Three-index conditions on a few orbitals: singlet CaBe, (4e, 8o)

The bond length is set to 3.35 Å. H is the Coulomb Hamiltonian of 4 electrons in the 8 natural orbitals of a ¹A₁ CASSCF/def2-SVP solution, with 10 inner orbitals (6 a₁, 2 b₁, 2 b₂) kept full. This finite model is defined by its integrals in double precision, and its lower bounds say nothing about the continuum.

Orbitals (C2v labels; main atomic weights):
1 (a₁): σ; Ca 4s 67%, Be 2s 30%
2 (a₁): σ*; Be 2s 68%, Ca 4s 29%
3 (a₁): σ; Be 2p 63%, Ca 4p 33%
4 (b₁), 5 (b₂): π; Be 2p 75%, Ca 4p 24%
6 (b₁), 7 (b₂): π*; Ca 4p 76%, Be 2p 24%
8 (a₁): σ*; Ca 4p 63%, Be 2p 32%

The determinant Φ with occupations |22000000⟩ lies at −691.2066 hartree. E is H's lowest singlet eigenvalue, in millihartree (mEh) from there, and −E will be called the correlation energy. On which orbitals must T1 and T2′ be imposed to mend the DQG lower bound?

Energy bounds are rounded outwards (lower ones down, upper ones up). The gaps and percentages that follow come from the printed numbers.

⟨H⟩ is linear in the one- and two-electron density matrices (the moments), so its minimum under conditions that every state obeys is a lower bound, here certified in interval arithmetic. The minimizing moments are called the optimum. With annihilators a, occupations n = a†a and their total N, ⟨B†B⟩ ≥ 0 for any linear combination B of monomials aa (D), a†a† (Q) or a†a (G). For aaa (T1) or a†aa (T2), the three-electron terms cancel in ⟨B†B + BB†⟩ ≥ 0. T2′ is ⟨B†B + CC†⟩ ≥ 0, where C is of type a†aa and B adds single annihilators to it. The moments are spin-invariant, and obey the sum rules ⟨X(N − 4)⟩ = ⟨XS_z⟩ = 0 for X = 1 or a†a.

Full CI (104 ¹A₁ functions) gives a state Ψ with the leading weights |22000000⟩ 0.819, |20200000⟩ 0.038, |11100001⟩ 0.017, |11010100⟩ 0.017, |11001010⟩ 0.017, |20020000⟩ 0.014 and occupations 1.861, 1.762, 0.112, 0.071, 0.071, 0.049, 0.049, 0.025. Ψ proves E ≤ −69.7764 and is numerically exact, so a lower bound's gap to that is its own slack. DQG gives E ≥ −74.38 in 0.1 s, a gap of 4.6036 mEh, or 6.6% of the correlation energy.

Restricted to k orbitals, T1 and T2′ are matrices with one row for each operator, or k(2k² − k + 1) spin-adapted rows. The DQG optimum, with (uncertified) occupations 1.834, 1.742, 0.138, 0.080, 0.080, 0.048, 0.048, 0.030, violates them by over 10⁻⁵ on 3 of the 28 pairs, 20 of the 56 triples and 50 of the 70 quadruples of orbitals. An eigenvalue is the least value of a condition's mean square over B with coefficients of norm 1. Each line below adds the conditions on one of the most violated sets to DQG, or on all sets of a size at once, as separate matrices.
orbitals | rows | lowest eigenvalue | E ≥ | DQG gap closed
{1,3} | 14 | −0.0021 | −74.35 | 0.7%
{4,6} | 14 | −0.00024 | −74.38 | 0%
{1,2,3} | 48 | −0.0094 | −73.97 | 8.9%
{1,3,8} | 48 | −0.0041 | −74.20 | 3.9%
{2,3,8} | 48 | −0.0027 | −74.27 | 2.4%
{1,2,3,8} | 116 | −0.014 | −72.57 | 39%
{1,2,3,4} | 116 | −0.010 | −73.93 | 9.8%
{1,2,3,5} | 116 | −0.010 | −73.93 | 9.8%
{1,2,3,6} | 116 | −0.0095 | −73.97 | 8.9%
all pairs | 392 | – | −74.34 | 0.9%
all triples | 2688 | – | −73.62 | 17%
all quadruples | 8120 | – | −72.23 | 47%

Now grow the best of those quadruples, 1 [σ], 2 [σ*], 3 [σ] and 8 [σ*], by adding each time the orbital that exposes the lowest eigenvalue. The DQG optimum violates T2′ on the set. For B = a†₃↓a₃↑a₁↑ (braces are anticommutators), {B†, B} = n₁↑n₃↑(1−n₃↓) + (1−n₁↑)(1−n₃↑)n₃↓ = n₃↓ + n₁↑n₃↑ − n₁↑n₃↓ − n₃↑n₃↓ has the mean 0.0037 in Ψ, but −0.0013 in that optimum. With 116 rows on {1,2,3,8} (0.2 s), E ≥ −72.57: 39% of the DQG gap is closed.

Adding orbital 4, 5, 6 or 7 would expose an eigenvalue of −0.0025, −0.0025, −0.00056 or −0.00056, so 4 [π] is next. With 230 rows on {1,2,3,4,8} (0.4 s), E ≥ −72.39: 43% of the DQG gap is closed.

Adding orbital 5, 6 or 7 would expose an eigenvalue of −0.0049, −0.0048 or −0.00068, so 5 [π] is next. With 402 rows on {1,2,3,4,5,8} (0.6 s), E ≥ −72.05: 51% of the DQG gap is closed.

Adding orbital 6 or 7 would expose an eigenvalue of −0.0041 or −0.0041, so 6 [π*] is next. The previous optimum violates T2′ on the enlarged set. Take B₁ = a†₆↓a₆↑a₁↑ and B₂ = a†₄↓a₄↑a₁↑.
rounded mean of | Ψ | optimum
{B₁†, B₁} = n₁↑n₆↑(1−n₆↓) + (1−n₁↑)(1−n₆↑)n₆↓ = n₆↓ + n₁↑n₆↑ − n₁↑n₆↓ − n₆↑n₆↓ | 0.01171 | 0.01205
{B₂†, B₂} = n₁↑n₄↑(1−n₄↓) + (1−n₁↑)(1−n₄↑)n₄↓ | 0.00849 | 0.00805
{B₁†, B₂} = [n₁↑ + (1−n₁↑)]a†₄↓a†₆↑a₆↓a₄↑ = a†₄↓a†₆↑a₆↓a₄↑ | −0.00994 | −0.01035
In the last column the cross term's size exceeds the Cauchy–Schwarz limit √(0.01205×0.00805) = 0.00985. For B = B₁ + B₂, ⟨B†B + BB†⟩ = 0.01205 + 0.00805 − 2×0.01035 = −0.00060, against 0.00032 in Ψ. With 644 rows on {1,2,3,4,5,6,8} (1.4 s), E ≥ −71.363: 66% of the DQG gap is closed.

Orbital 7 [π*] comes last. The previous optimum violates T2′ on the enlarged set. Take B₁ = a†₅↓a₇↑a₁↑, B₂ = a†₇↓a₅↑a₁↑ and B₃ = a†₅↓a₅↑a₁↑.
rounded mean of | Ψ | optimum
{B₁†, B₁} = n₁↑(1−n₅↓)n₇↑ + (1−n₁↑)n₅↓(1−n₇↑) = n₅↓ − n₁↑n₅↓ + n₁↑n₇↑ − n₅↓n₇↑ | 0.01554 | 0.01997
{B₂†, B₂} = n₁↑n₅↑(1−n₇↓) + (1−n₁↑)(1−n₅↑)n₇↓ | 0.02215 | 0.01755
{B₃†, B₃} = n₁↑n₅↑(1−n₅↓) + (1−n₁↑)(1−n₅↑)n₅↓ | 0.00849 | 0.00891
{B₁†, B₂} = −[n₁↑ + (1−n₁↑)]a†₇↑a†₇↓a₅↓a₅↑ = −a†₇↑a†₇↓a₅↓a₅↑ | −0.01019 | −0.01016
{B₁†, B₃} = [n₁↑(1−n₅↓) − (1−n₁↑)n₅↓]a†₇↑a₅↑ = (n₁↑ − n₅↓)a†₇↑a₅↑ | 0.00137 | 0.00173
{B₂†, B₃} = −[n₁↑n₅↑ − (1−n₁↑)(1−n₅↑)]a†₅↓a₇↓ = (1 − n₁↑ − n₅↑)a†₅↓a₇↓ | 0.00952 | 0.01016
For B = B₁ + 2B₂ − 2B₃, the last column gives ⟨B†B + BB†⟩ = 0.01997 + 4×0.01755 + 4×0.00891 − 4×0.01016 − 4×0.00173 − 8×0.01016 = −0.00303, against 0.01570 in Ψ. With 968 rows on {1,2,3,4,5,6,7,8} (2.5 s), E ≥ −69.9112: 97% of the DQG gap is closed, and 0.1348 mEh (0.19% of the correlation energy) is left.

Leaving one orbital out loses part of the full gain, from DQG to T1 and T2′ on all orbitals:
orbital | occupation in Ψ | E ≥ | share of the full gain lost
1 [σ] | 1.861 | −73.35 | 77%
2 [σ*] | 1.762 | −73.34 | 77%
3 [σ] | 0.112 | −72.80 | 65%
4 [π] | 0.071 | −71.548 | 37%
5 [π] | 0.071 | −71.548 | 37%
6 [π*] | 0.049 | −71.363 | 32%
7 [π*] | 0.049 | −71.363 | 32%
8 [σ*] | 0.025 | −71.718 | 40%

So 6 of the 8 orbitals, with 42% of the rows, bring 52% of what all 8 gain.